First hole band in a continuum model of alternately twisted trilayer WSe₂ at 3°

Take a moiré period of 6.3 nm and a mass of 0.43 mₑ, rounded so that a wave p = (h, j), in reciprocal vectors 60° apart, costs 118|p|² = 118(h² + hj + j²) meV. Summing over g = (1, 0), (−1, 1), (0, −1), and with illustrative couplings, one valley's holes see −16 Σ cos(g·r + 145°) in layer 1, −32 Σ cos(g·r − 145°) in layer 2 and −16 Σ cos(g·r + 145°) in layer 3. Tunnelling out of layer 2 multiplies by −9 Σ exp(iq·r), over q = (−1/3, −1/3), (2/3, −1/3), (−1/3, 2/3). Bloch vector k has p = k + G + K in layers 1 and 3 and k + G − K in layer 2, with K = (1/3, 1/3). G is any reciprocal vector. With bands E₁(k) ≤ E₂(k) ≤ …, bound the first one's width W and the gap Δ = min E₂ − max E₁, and test whether the band is topological.

Bounds not marked as approximate are rounded outwards (lower ones down, upper ones up), scaled squared distances up and margins down. Percentages and bounds on W and Δ come from the printed numbers.

The potential is at least −87.1 and the tunnelling at most 38.2 in norm, so H ≥ 118|p|² − 125.3. Using that on the waves beyond a cutoff, in the Schur complement, gives a lower matrix to set against Ritz's. At Γ and ±K, combine each wave with its turns by 120°, which takes (1, 0) to (−1, 1), and by 240°, weighted by 1, ωᵐ and ω²ᵐ, with ω = exp(2πi/3). H conserves this rotation index m, and the waves with |p|² ≤ 1/3 give these small matrices:

k | m | layer: diagonal entry | size of coupling | lowest level ≤ | with more waves
Γ | 0 | 1: 118/3 − 16 cos 145° ≈ 52.44; 2: 118/3 − 32 cos 145° ≈ 65.55; 3: 118/3 − 16 cos 145° ≈ 52.44 | 18, 18 | 32.8 | [31.0, 31.1]
Γ | 1 | 1: 118/3 − 16 cos 265° ≈ 40.73; 2: 118/3 − 32 cos 265° ≈ 42.12; 3: 118/3 − 16 cos 265° ≈ 40.73 | 9, 9 | 28.7 | [25.5, 25.6]
Γ | 2 | 1: 118/3 − 16 cos 25° ≈ 24.83; 2: 118/3 − 32 cos 25° ≈ 10.33; 3: 118/3 − 16 cos 25° ≈ 24.83 | 9, 9 | 3.0 | [−2.0, −1.9]
K | 0 | 1: 118/3 − 16 cos 145° ≈ 52.44; 2: 0; 3: 118/3 − 16 cos 145° ≈ 52.44 | 9√3, 9√3 | −8.0 | [−18.1, −18.0]
K | 1 | 1: 118/3 − 16 cos 25° ≈ 24.83; 3: 118/3 − 16 cos 25° ≈ 24.83 | 0 | 24.9 | [20.1, 20.2]
K | 2 | 1: 118/3 − 16 cos 265° ≈ 40.73; 3: 118/3 − 16 cos 265° ≈ 40.73 | 0 | 40.8 | [35.9, 36.0]
−K | 0 | 1: 0; 2: 118/3 − 32 cos 145° ≈ 65.55; 3: 0 | 9√3, 9√3 | −6.7 | [−9.3, −9.2]
−K | 1 | 2: 118/3 − 32 cos 25° ≈ 10.33 | – | 10.4 | [0.4, 0.5]
−K | 2 | 2: 118/3 − 32 cos 265° ≈ 42.12 | – | 42.2 | [35.8, 35.9]

In the whole zone |k| ≤ 1/√3, and one lower matrix serves for all levels below 24 if the omitted waves lie higher:

waves | omitted waves at least | upper − lower for E₁ and E₂ at the corners
36 | 118(√(13/3) − 1/√3)² − 125.3 ≈ 142 | up to about 0.43
63 | 118(√(19/3) − 1/√3)² − 125.3 ≈ 318 | up to about 0.031
108 | 118(√(31/3) − 1/√3)² − 125.3 ≈ 695 | up to about 0.00016

The rotations and a mirror with complex conjugation leave 1/6 of the zone, a triangle with corners Γ = (0, 0), K′ = (2/3, −1/3) and K = (1/3, 1/3) (K′ is equivalent to −K). Cut it into cells, and let μ ≤ E₁ be the lower matrix's least eigenvalue. For any point c, μ − 118|k − c|² is concave in k, so its least value at the corners bounds the whole cell. With rounded entries, four triangles give E₁ ≥ −20.6:

corners | μ there | c | 118 × squared distance to c | least difference
Γ, (1/3, −1/6), (1/6, 1/6) | −2.0, −5.5, −11.3 | (0.2, 0.1) | 8.3, 6.3, 0.4 | −11.8
(1/6, 1/6), (1/3, −1/6), K | −11.3, −5.5, −18.1 | (0.33, 0.19) | 3.7, 14.9, 2.5 | −20.6
(1/3, −1/6), (1/2, 0), K | −5.5, −11.9, −18.1 | (0.33, 0.19) | 14.9, 3.9, 2.5 | −20.6
(1/3, −1/6), K′, (1/2, 0) | −5.5, −9.3, −11.9 | (0.56, −0.12) | 7.6, 4.1, 1.3 | −13.4

From above, freeze each cell's lowest state at its centre. Its energy is convex in k, so the corners prove E₁ ≤ 3.9:

corners | frozen state's energy there
Γ, (1/3, −1/6), (1/6, 1/6) | 3.5, −1.4, −6.5
(1/6, 1/6), (1/3, −1/6), (1/3, 1/12) | −9.8, 0.6, −12.2
(1/6, 1/6), (1/3, 1/12), K | −10.4, −12.5, −16.9
(1/3, −1/6), K′, K | −0.4, 3.9, −6.5

E₂ is bounded from below like E₁, after adding to the lower matrix a large multiple of the projector on the centre's lowest state, which has rank one. Conversely, E₁ ≤ −18.0560 at K, E₁ ≥ −1.9054 at Γ and E₂ ≤ −3.3552 at K′, so Δ ≤ −1.4498 and W ≥ 16.1506. The slack is the distance to that, as a share of it. Now bisect the worst cell repeatedly, each half keeping its parent's bound if that is better. Here the corner values and distances aren't rounded.

triangles, at most | min E₁ ≥ | max E₁ ≤ | min E₂ ≥ | W ≤ | slack | time
4 | −20.5 | 3.9 | −5.0 | 24.4 | 51% | 0.3 s
16 | −18.07 | −1.35 | −3.36 | 16.72 | 3.5% | 1.3 s
64 | −18.0645 | −1.9053 | −3.3553 | 16.1592 | 0.053% | 2.0 s

So 16.1506 ≤ W ≤ 16.1592 and −1.4500 ≤ Δ ≤ −1.4498 meV. The bands overlap in energy, so these bounds don't show that band 1 is separate, or decide its Chern number.

As the bias (half of which is added to layer 1, and half taken from the last layer) varies from its 0 meV, these are the lowest state's m and the least margin by which it lies below the next:

bias | Γ | K | −K
0 | 2, by 24 | 0, by 38 | 0, by 5.9
5 | 2, by 23 | 0, by 36 | 0, by 7.5
15 | 2, by 18 | 0, by 31 | 0, by 14
40 | 2, by 12 | 0, by 20 | 0, by 26
80 | 2, by 17 | 0, by 1.8 | 0, by 45